H₄³⁺ as an irregular cluster: a two-sided bound from Temple's inequality, with the next level bounded by Sturmians

An electron moves around these fixed nuclei, with positions (x, y, z) in bohr:
  1: charge 1 at (0.9, 0.7, 0)
  2: charge 1 at (−0.3, −0.1, −0.2)
  3: charge 1 at (1.1, −0.6, 0.1)
  4: charge 1 at (−1.7, 0, 0.1)
E is the ground-state energy. In atomic units, without the constant repulsion between the nuclei, H = −∇²/2 + V, where V is the sum over the nuclei of −(charge)/(distance from the nucleus). Write Δ for ∇².
A variational calculation with many Gaussians gives E ≈ −2.5797 (computed). It guides the search, but the proof does not rely on it. The task is to bound E from both sides, without a basis set. Proved bounds are rounded outwards at each step, and the window comes from the printed bounds.

Let E₁ be the next level. On these states (H − E)(H − E₁) ≥ 0, as no level lies between. For a trial state with mean ⟨H⟩ < E₁ and variance σ² = ⟨H²⟩ − ⟨H⟩², that gives
  ⟨H⟩ − σ²/(E₁ − ⟨H⟩) ≤ E ≤ ⟨H⟩ (Temple's inequality).
E₁ may be replaced by a proved lower bound that is still above ⟨H⟩, but not by a variational estimate, which is too high. So first bound E₁ from below.

Let T = (k² − ∇²)/2. By the Birman–Schwinger principle, H has as many levels below −k²/2 as −kT⁻¹V has eigenvalues above k. For one nucleus of charge Z, that operator's eigenvalues are Z/n, and its eigenfunctions are the Sturmians of shell n, which are hydrogen-like orbitals that all have the exponent k. Keep the shells n ≤ N on each nucleus, and raise its other eigenvalues to Z/(N + 1). In the inner product ⟨f|T|g⟩, that gives
  −kT⁻¹V ≤ C + F,
where the number C is the sum of Z/(N + 1) over the nuclei, and F is the sum of Z(1/n − 1/(N + 1)) times the projection on each shell that is kept. F has finite rank, so its eigenvalues are those of a small matrix of the Sturmians' overlaps. These are polynomials times exponentials, such as (1 + kR) exp(−kR) for two 1s Sturmians a distance R apart. If C plus F's second largest eigenvalue on these states is at most k, then E₁ ≥ −k²/2. Here are the smallest such k, rounded up, as shells are added:
  N | size of the matrix | C | k | F's two largest eigenvalues | −k²/2, rounded down
  1 | 4 | 2.000 | 2.53 | 0.637, 0.522 | −3.21
  2 | 20 | 1.333 | 2.12 | 1.098, 0.777 | −2.25
  3 | 56 | 1.000 | 2 | 1.433, 0.991 | −2.00
At k = 2, the condition was verified in interval arithmetic, which proves E₁ ≥ −2.

Terms that are alike share a coefficient, and are written as sums:
  Σ is over all the nuclei
  Σ_A is over nucleus 1
  Σ_B is over nucleus 2
  Σ_C is over nucleus 3
  Σ_D is over nucleus 4
  Σ_K is over the pair (1, 3), 1.3 apart
  Σ_L is over the pair (1, 2), 1.5 apart
  Σ_M is over the pair (2, 4), 1.4 apart
  Σ_N is over the pair (2, 3), 1.5 apart
  Σ_T is over the triple (1, 2, 3)
Inside a sum, a, b and d are the electron's distances from the first, second and third nucleus. So |∇a| = 1 and Δa = 2/a, and c = ∇a·∇b is the cosine of the angle between the directions to the two nuclei. Also r² = x² + y² + z².

Now take ψ = P, with P a combination of Slater-like functions, so that Hψ = VP − ΔP/2. The variance is the mean square of Hψ/ψ − ⟨H⟩, the deviation of the local energy. The tables of regions show where that is large, but do not steer the search. Each round scans a fixed list of functions, with exponents and constants sized from the variational calculation, skipping any that are nearly combinations of those in use. Of the candidates that do not raise ⟨H⟩ too far, it keeps the one that gives the least σ². The others shown are sampled afterwards, favouring a low σ² or ⟨H⟩ but leaving out near-ties with the one kept. These rounds are only computed, and the last state is then treated rigorously.

Using the computed E, draw an exponent at random near 0.9√(−2E), and round it. Start with equal orbitals on all the nuclei, P = Σ(exp(−2.1a)).
Then ⟨H⟩ ≈ −2.33 and σ² ≈ 2.7. Temple's correction is about 2.7/0.33 ≈ 8.2.

Round 1. The variance comes from these regions:
  region | probability | share of σ² | mean deviation there
  within 0.5 of nucleus 1 | 8% | 21% | 1.2
  within 0.5 of nucleus 2 | 8% | 17% | 0.8
  within 0.5 of nucleus 3 | 8% | 21% | 1.3
  within 0.5 of nucleus 4 | 6% | 28% | 2.1
  in between | 69% | 13% | −0.5
  over 2 from every nucleus | 1% | under 0.5% | −0.42
Some of the candidates have these Laplacians:
  f = Σ_L((b − a) exp(−2.1b)), Δf = Σ_L((−2/a + 2/b − 4.2(b − a)/b + 4.2(c − 1) + 4.41(b − a)) exp(−2.1b)).
  f = Σ_K((a − b)² exp(−1.05a − 1.05b)), Δf = Σ_K((4(a − b)/a − 2.1(a − b)²/a − 4(a − b)/b − 2.1(a − b)²/b + 4(1 − c) + 2.205(1 + c)(a − b)²) exp(−1.05a − 1.05b)).
  f = Σ_K((a + b) exp(−1.05a − 1.05b)), Δf = Σ_K((2/a − 2.1(a + b)/a + 2/b − 2.1(a + b)/b − 4.2(1 + c) + 2.205(1 + c)(a + b)) exp(−1.05a − 1.05b)).
  f = Σ_N(exp(−2.1b)/(3 + a)), Δf = Σ_N((−4.2/(b(3 + a)) + 4.41/(3 + a) − 2/(a(3 + a)²) + 4.2c/(3 + a)² + 2/(3 + a)³) exp(−2.1b)).
  f = Σ_B(exp(−3a)), Δf = Σ_B((9 − 6/a) exp(−3a)).
With the coefficients that minimize σ² for each of the 90 candidates, the results include:
  function | its coefficient | ⟨H⟩ | σ²
  Σ_L((b − a) exp(−2.1b)) | 0.27 | −2.318 | 2.44
  Σ_T(exp(−0.7a − 0.7b − 0.7d)) | 21 | −2.526 | 0.133
  Σ_K((a − b)² exp(−1.05a − 1.05b)) | −1.1 | −2.369 | 1.84
  Σ_K((a + b) exp(−1.05a − 1.05b)) | 4.9 | −2.431 | 0.249
  Σ_N(exp(−2.1b)/(3 + a)) | no gain (meaning under about 1%)
  Σ_B(exp(−3a)) | −0.37 | −2.315 | 2.44
Keep Σ_T(exp(−0.7a − 0.7b − 0.7d)). Rounded, P = Σ(exp(−2.1a)) + 20 Σ_T(exp(−0.7a − 0.7b − 0.7d)).
Then ⟨H⟩ ≈ −2.53 and σ² ≈ 0.13. Temple's correction is about 0.13/0.53 ≈ 0.25.

Round 2. The variance comes from these regions:
  region | probability | share of σ² | mean deviation there
  within 0.5 of nucleus 1 | 8% | 5% | 0.13
  within 0.5 of nucleus 2 | 7% | 8% | −0.16
  within 0.5 of nucleus 3 | 7% | 5% | 0.16
  within 0.5 of nucleus 4 | under 0.5% | 17% | 0.9
  in between | 77% | 65% | −0.02
  over 2 from every nucleus | 1% | under 0.5% | −0.17
Some of the candidates have these Laplacians:
  f = Σ_M(exp(−1.05a − 1.05b)), Δf = Σ_M((−2.1/a − 2.1/b + 2.205(1 + c)) exp(−1.05a − 1.05b)).
  f = Σ_L(a² exp(−2.1b)), Δf = Σ_L((6 − 4.2a²/b + 4.41a² − 8.4ac) exp(−2.1b)).
  f = Σ_N((a² − b²) exp(−3a)), Δf = Σ_N((−18a + 6b²/a + 9a² − 9b² + 12bc) exp(−3a)).
  f = x exp(−3√(1 + r²)), Δf = (9r²x/(1 + r²) + 3r²x/((1 + r²)√(1 + r²)) − 15x/√(1 + r²)) exp(−3√(1 + r²)).
  f = Σ_A(a² exp(−2.1a)), Δf = Σ_A((6 − 12.6a + 4.41a²) exp(−2.1a)).
With the coefficients that minimize σ² for each of the 89 candidates, the results include:
  function | its coefficient | ⟨H⟩ | σ²
  Σ_M(exp(−1.05a − 1.05b)) | 7.1 | −2.559 | 0.0845
  Σ_L(a² exp(−2.1b)) | 0.50 | −2.549 | 0.100
  Σ_N((a² − b²) exp(−3a)) | −0.10 | −2.528 | 0.129
  x exp(−3√(1 + r²)) | −42 | −2.563 | 0.0646
  Σ_A(a² exp(−2.1a)) | 1.2 | −2.537 | 0.112
Keep x exp(−3√(1 + r²)). Rounded, P = Σ(exp(−2.1a)) + 27 Σ_T(exp(−0.7a − 0.7b − 0.7d)) − 40x exp(−3√(1 + r²)).
Then ⟨H⟩ ≈ −2.56 and σ² ≈ 0.065. Temple's correction is about 0.065/0.56 ≈ 0.12.

Round 3. The variance comes from these regions:
  region | probability | share of σ² | mean deviation there
  within 0.5 of nucleus 1 | 7% | 11% | 0.15
  within 0.5 of nucleus 2 | 8% | 13% | 0.02
  within 0.5 of nucleus 3 | 6% | 13% | 0.22
  within 0.5 of nucleus 4 | 1% | 11% | 0.1
  in between | 77% | 52% | −0.03
  over 2 from every nucleus | 1% | under 0.5% | −0.13
Some of the candidates have these Laplacians:
  f = Σ_M((a + b) exp(−1.05a − 1.05b)), Δf = Σ_M((2/a − 2.1(a + b)/a + 2/b − 2.1(a + b)/b − 4.2(1 + c) + 2.205(1 + c)(a + b)) exp(−1.05a − 1.05b)).
  f = Σ_L((a + b)² exp(−1.05a − 1.05b)), Δf = Σ_L((4(a + b)/a − 2.1(a + b)²/a + 4(a + b)/b − 2.1(a + b)²/b + 4(1 + c) − 8.4(1 + c)(a + b) + 2.205(1 + c)(a + b)²) exp(−1.05a − 1.05b)).
  f = Σ_K((a² − b²) exp(−3a)), Δf = Σ_K((−18a + 6b²/a + 9a² − 9b² + 12bc) exp(−3a)).
  f = Σ_K(exp(−1.5a − 1.5b)), Δf = Σ_K((−3/a − 3/b + 4.5 + 4.5c) exp(−1.5a − 1.5b)).
With the coefficients that minimize σ² for each of the 88 candidates, the results include:
  function | its coefficient | ⟨H⟩ | σ²
  Σ_M((a + b) exp(−1.05a − 1.05b)) | 2.0 | −2.570 | 0.0439
  Σ_L((a + b)² exp(−1.05a − 1.05b)) | 0.54 | −2.570 | 0.0394
  Σ_K((a² − b²) exp(−3a)) | no gain
  Σ_K(exp(−1.5a − 1.5b)) | −4.5 | −2.571 | 0.0440
Keep Σ_L((a + b)² exp(−1.05a − 1.05b)). Rounded, P = Σ(exp(−2.1a)) + 20 Σ_T(exp(−0.7a − 0.7b − 0.7d)) − 30x exp(−3√(1 + r²)) + 0.5 Σ_L((a + b)² exp(−1.05a − 1.05b)).
Then ⟨H⟩ ≈ −2.571 and σ² ≈ 0.040. Temple's correction is about 0.040/0.57 ≈ 0.070.

Round 4. The variance comes from these regions:
  region | probability | share of σ² | mean deviation there
  within 0.5 of nucleus 1 | 6% | 6% | 0.01
  within 0.5 of nucleus 2 | 7% | 18% | −0.11
  within 0.5 of nucleus 3 | 6% | 11% | 0.14
  within 0.5 of nucleus 4 | 1% | 21% | 0.2
  in between | 78% | 40% | −0.01
  over 2 from every nucleus | 2% | 4% | 0.27
Some of the candidates have these Laplacians:
  f = Σ_M((a + b)² exp(−1.05a − 1.05b)), Δf = Σ_M((4(a + b)/a − 2.1(a + b)²/a + 4(a + b)/b − 2.1(a + b)²/b + 4(1 + c) − 8.4(1 + c)(a + b) + 2.205(1 + c)(a + b)²) exp(−1.05a − 1.05b)).
  f = Σ_K(exp(−1.05a − 1.05b)/(a + b)), Δf = Σ_K((−2.1/(a(a + b)) − 2.1/(b(a + b)) + 2.205(1 + c)/(a + b) − 2/(a(a + b)²) − 2/(b(a + b)²) + 4.2(1 + c)/(a + b)² + 4(1 + c)/(a + b)³) exp(−1.05a − 1.05b)).
  f = Σ_L((a − b)² exp(−1.05a − 1.05b)), Δf = Σ_L((4(a − b)/a − 2.1(a − b)²/a − 4(a − b)/b − 2.1(a − b)²/b + 4(1 − c) + 2.205(1 + c)(a − b)²) exp(−1.05a − 1.05b)).
  f = Σ_M(exp(−1.68a − 0.42b)), Δf = Σ_M((−3.36/a − 0.84/b + 0.1764(17 + 8c)) exp(−1.68a − 0.42b)).
  f = Σ_N(b² exp(−2.1a)), Δf = Σ_N((6 − 4.2b²/a + 4.41b² − 8.4bc) exp(−2.1a)).
With the coefficients that minimize σ² for each of the 87 candidates, the results include:
  function | its coefficient | ⟨H⟩ | σ²
  Σ_M((a + b)² exp(−1.05a − 1.05b)) | no gain
  Σ_K(exp(−1.05a − 1.05b)/(a + b)) | −1.8 | −2.5744 | 0.0309
  Σ_L((a − b)² exp(−1.05a − 1.05b)) | 0.79 | −2.5689 | 0.0332
  Σ_M(exp(−1.68a − 0.42b)) | 1.9 | −2.5741 | 0.0254
  Σ_N(b² exp(−2.1a)) | 0.27 | −2.5729 | 0.0284
Keep Σ_M(exp(−1.68a − 0.42b)). Rounded, P = Σ(exp(−2.1a)) + 20 Σ_T(exp(−0.7a − 0.7b − 0.7d)) − 27x exp(−3√(1 + r²)) + 0.6 Σ_L((a + b)² exp(−1.05a − 1.05b)) + 1.9 Σ_M(exp(−1.68a − 0.42b)).
Then ⟨H⟩ ≈ −2.574 and σ² ≈ 0.026. Temple's correction is about 0.026/0.57 ≈ 0.046.

Round 5. The variance comes from these regions:
  region | probability | share of σ² | mean deviation there
  within 0.5 of nucleus 1 | 6% | 9% | −0.08
  within 0.5 of nucleus 2 | 9% | 6% | 0.09
  within 0.5 of nucleus 3 | 5% | 9% | 0.05
  within 0.5 of nucleus 4 | 1% | 18% | within ±0.05
  in between | 78% | 52% | −0.01
  over 2 from every nucleus | 1% | 6% | 0.30
Some of the candidates have these Laplacians:
  f = Σ_M((a − b)² exp(−1.05a − 1.05b)), Δf = Σ_M((4(a − b)/a − 2.1(a − b)²/a − 4(a − b)/b − 2.1(a − b)²/b + 4(1 − c) + 2.205(1 + c)(a − b)²) exp(−1.05a − 1.05b)).
  f = x² exp(−2.1√(3 + r²))/(3 + r²), Δf = (2/(3 + r²) − 14.7x²/((3 + r²)√(3 + r²)) − 14x²/(3 + r²)² + 4.41r²x²/(3 + r²)² + 10.5r²x²/((3 + r²)²√(3 + r²)) + 8r²x²/(3 + r²)³) exp(−2.1√(3 + r²)).
  f = Σ_D(exp(−2.1a)/(3 + a)), Δf = Σ_D((−4.2/(a(3 + a)) + 4.41/(3 + a) − 2/(a(3 + a)²) + 4.2/(3 + a)² + 2/(3 + a)³) exp(−2.1a)).
  f = Σ_M(ab exp(−1.5a − 1.5b)), Δf = Σ_M((2a/b + 2b/a − 6a − 6b + 2c + 4.5ab − 3ac − 3bc + 4.5abc) exp(−1.5a − 1.5b)).
With the coefficients that minimize σ² for each of the 86 candidates, the results include:
  function | its coefficient | ⟨H⟩ | σ²
  Σ_M((a − b)² exp(−1.05a − 1.05b)) | −0.72 | −2.5744 | 0.0187
  x² exp(−2.1√(3 + r²))/(3 + r²) | no gain
  Σ_D(exp(−2.1a)/(3 + a)) | −1.1 | −2.5724 | 0.0217
  Σ_M(ab exp(−1.5a − 1.5b)) | 3.8 | −2.5761 | 0.0156
Keep Σ_M(ab exp(−1.5a − 1.5b)). Rounded, P = Σ(exp(−2.1a)) + 15 Σ_T(exp(−0.7a − 0.7b − 0.7d)) − 10x exp(−3√(1 + r²)) + 0.4 Σ_L((a + b)² exp(−1.05a − 1.05b)) + 2 Σ_M(exp(−1.68a − 0.42b)) + 4 Σ_M(ab exp(−1.5a − 1.5b)).
Then ⟨H⟩ ≈ −2.576 and σ² ≈ 0.016. Temple's correction is about 0.016/0.58 ≈ 0.028.

Round 6. The variance comes from these regions:
  region | probability | share of σ² | mean deviation there
  within 0.5 of nucleus 1 | 6% | 9% | −0.05
  within 0.5 of nucleus 2 | 9% | 3% | within ±0.005
  within 0.5 of nucleus 3 | 5% | 14% | 0.06
  within 0.5 of nucleus 4 | 1% | 10% | −0.09
  in between | 78% | 59% | within ±0.005
  over 2 from every nucleus | 1% | 5% | 0.21
Some of the candidates have these Laplacians:
  f = Σ_K(b² exp(−2.1a)), Δf = Σ_K((6 − 4.2b²/a + 4.41b² − 8.4bc) exp(−2.1a)).
  f = Σ_C(exp(−2.1a)/(1 + a)), Δf = Σ_C((−4.2/(a(1 + a)) + 4.41/(1 + a) − 2/(a(1 + a)²) + 4.2/(1 + a)² + 2/(1 + a)³) exp(−2.1a)).
With the coefficients that minimize σ² for each of the 85 candidates, the results include:
  function | its coefficient | ⟨H⟩ | σ²
  Σ_K(b² exp(−2.1a)) | 0.097 | −2.5763 | 0.0146
  Σ_C(exp(−2.1a)/(1 + a)) | −0.11 | −2.5760 | 0.0149
  Σ_K(exp(−1.5a − 1.5b)) | −2.2 | −2.5768 | 0.0114
  Σ_K(exp(−1.05a − 1.05b)/(a + b)) | −1.4 | −2.5770 | 0.0109
Keep Σ_K(exp(−1.05a − 1.05b)/(a + b)). Rounded, P = Σ(exp(−2.1a)) + 15 Σ_T(exp(−0.7a − 0.7b − 0.7d)) − 14x exp(−3√(1 + r²)) + 0.3 Σ_L((a + b)² exp(−1.05a − 1.05b)) + 1.6 Σ_M(exp(−1.68a − 0.42b)) + 4 Σ_M(ab exp(−1.5a − 1.5b)) − 1.4 Σ_K(exp(−1.05a − 1.05b)/(a + b)).
Then ⟨H⟩ ≈ −2.577 and σ² ≈ 0.011. Temple's correction is about 0.011/0.58 ≈ 0.019.
One more round still finds a gain, but only six rounds were planned, so stop here.

For the last state kept, integration with interval arithmetic on boxes, with separate bounds at the nuclei and far away, gives −2.5778 ≤ ⟨H⟩ ≤ −2.5758 and σ² ≤ 0.0113. Temple's correction is at most 0.0113/0.575 ≤ 0.0197, which proves −2.5975 ≤ E ≤ −2.5758, a window of 0.022.